Smearing bounds for a quantum plasma of two species

Point charges Z fill space on a rigid background of charge density −3/(4πr_s³), with Coulomb forces, in Hartree units. We bound the ground-state energy per particle, ε, at r_s = 0.15, 0.4, 5 and 8.

Species | Fixed share | Z | Mass | Statistics
A | 0.3 | 1 | 1 | Fermi, one flavour
B | 0.7 | 4 | 2 | Bose

Bounds are rounded outwards (lower ones down, upper ones up) unless marked ≈, and each species' trial energy is rounded up. Gaps come from the printed numbers.

Following Lieb and Narnhofer, smear each charge over a radius R, with a share Q(y) of it within yR. By Newton's theorem that lowers the repulsion, and with the self-energies Z²α/R added the electrostatic energy is positive. Here α = (1 + ∫₀¹Q²/y² dy)/2. The background costs ZβR²/(2r_s³) more, with β = ∫₀¹y² dQ. The best R = r_s∛(Zα/β) bounds the potential energy by −cZ^(5/3)/r_s, where c = (3/2)∛(α²β).

(a) The density ∝ y²(1 + 3y³)(1 − y²) has Q = (56/37)y⁵ − (40/37)y⁷ + (105/37)y⁸ − (84/37)y¹⁰, so Q²/y² = (3136/1369)y⁸ − (4480/1369)y¹⁰ + (11760/1369)y¹¹ + (1600/1369)y¹² − (17808/1369)y¹³ + (11025/1369)y¹⁴ + (6720/1369)y¹⁵ − (17640/1369)y¹⁶ + (7056/1369)y¹⁸. Then 2α = 1 + 3136/12321 − 4480/15059 + 980/1369 + 1600/17797 − 1272/1369 + 735/1369 + 420/1369 − 17640/23273 + 7056/26011 = 677580160/569094669, and β = 40/37 − 280/333 + 84/37 − 70/37 = 206/333. So ∛(α/β) = 0.9873 and c ≤ 0.9045.

(b) The density ∝ (1 + 5y)(1 − y³)/y² has Q = (4/9)y + (10/9)y² − (1/9)y⁴ − (4/9)y⁵, so Q²/y² = 16/81 + (80/81)y + (100/81)y² − (8/81)y³ − (52/81)y⁴ − (80/81)y⁵ + (1/81)y⁶ + (8/81)y⁷ + (16/81)y⁸. Then 2α = 1 + 16/81 + 40/81 + 100/243 − 2/81 − 52/405 − 40/243 + 1/567 + 1/81 + 16/729 = 46469/25515, and β = 4/27 + 5/9 − 2/27 − 20/63 = 59/189. So ∛(α/β) = 1.429 and c ≤ 0.9560.

(c) The density ∝ (1 + y³)(1 − y³) has Q = (3/2)y³ − (1/2)y⁹, so Q²/y² = (9/4)y⁴ − (3/2)y¹⁰ + (1/4)y¹⁶. Then 2α = 1 + 9/20 − 3/22 + 1/68 = 1242/935, and β = 9/10 − 9/22 = 27/55. So ∛(α/β) = 1.106 and c ≤ 0.9008.

The uniform ball has α = β = 3/5 and c = 9/10, the best of these. Here ⟨Z^(5/3)⟩ = 0.3 + 0.7 × 10.079 = 7.3553, which one radius for all would raise to ∛(⟨Z²⟩²⟨Z⟩) = ∛(11.5² × 3.1) = 7.4288. Ideal Fermi seas bound the kinetic energy by (0.3 × 0.36972)/r_s² ≈ 0.11092/r_s². From above, fermions take the best of a Fermi sea and a polarized determinant of Gaussians on a bcc lattice while bosons take a Bogoliubov state or a bcc crystal of Gaussians. The species are either mixed but independent, or apart in neutral domains, and the table has each one's energy per particle.

r_s | 0.15 | 0.4 | 5 | 8
ε ≥, uniform balls of one radius | −39.65 | −16.03 | −1.333 | −0.8341
ε ≥, (a) | −39.43 | −15.94 | −1.327 | −0.8299
ε ≥, (b) | −41.95 | −16.89 | −1.402 | −0.8773
ε ≥, (c) | −39.25 | −15.88 | −1.321 | −0.8265
ε ≥, uniform balls with R ∝ ∛Z | −39.21 | −15.86 | −1.320 | −0.8258
A mixed | 14.67 (sea) | 1.65 (sea) | −0.040 (crystal) | −0.0308 (crystal)
B mixed | −24.17 (crystal) | −13.85 (crystal) | −1.565 (crystal) | −1.0018 (crystal)
ε ≤, mixed | −12.51 | −9.20 | −1.107 | −0.7105
A apart | 74.11 (sea) | 9.52 (sea) | −0.045 (sea) | −0.0457 (crystal)
B apart | −24.44 (crystal) | −14.19 (crystal) | −1.616 (crystal) | −1.0349 (crystal)
ε ≤, apart | 5.13 | −7.07 | −1.144 | −0.7381
best gap/(0.9⟨Z^(5/3)⟩/r_s) | 61% | 40% | 13% | 11%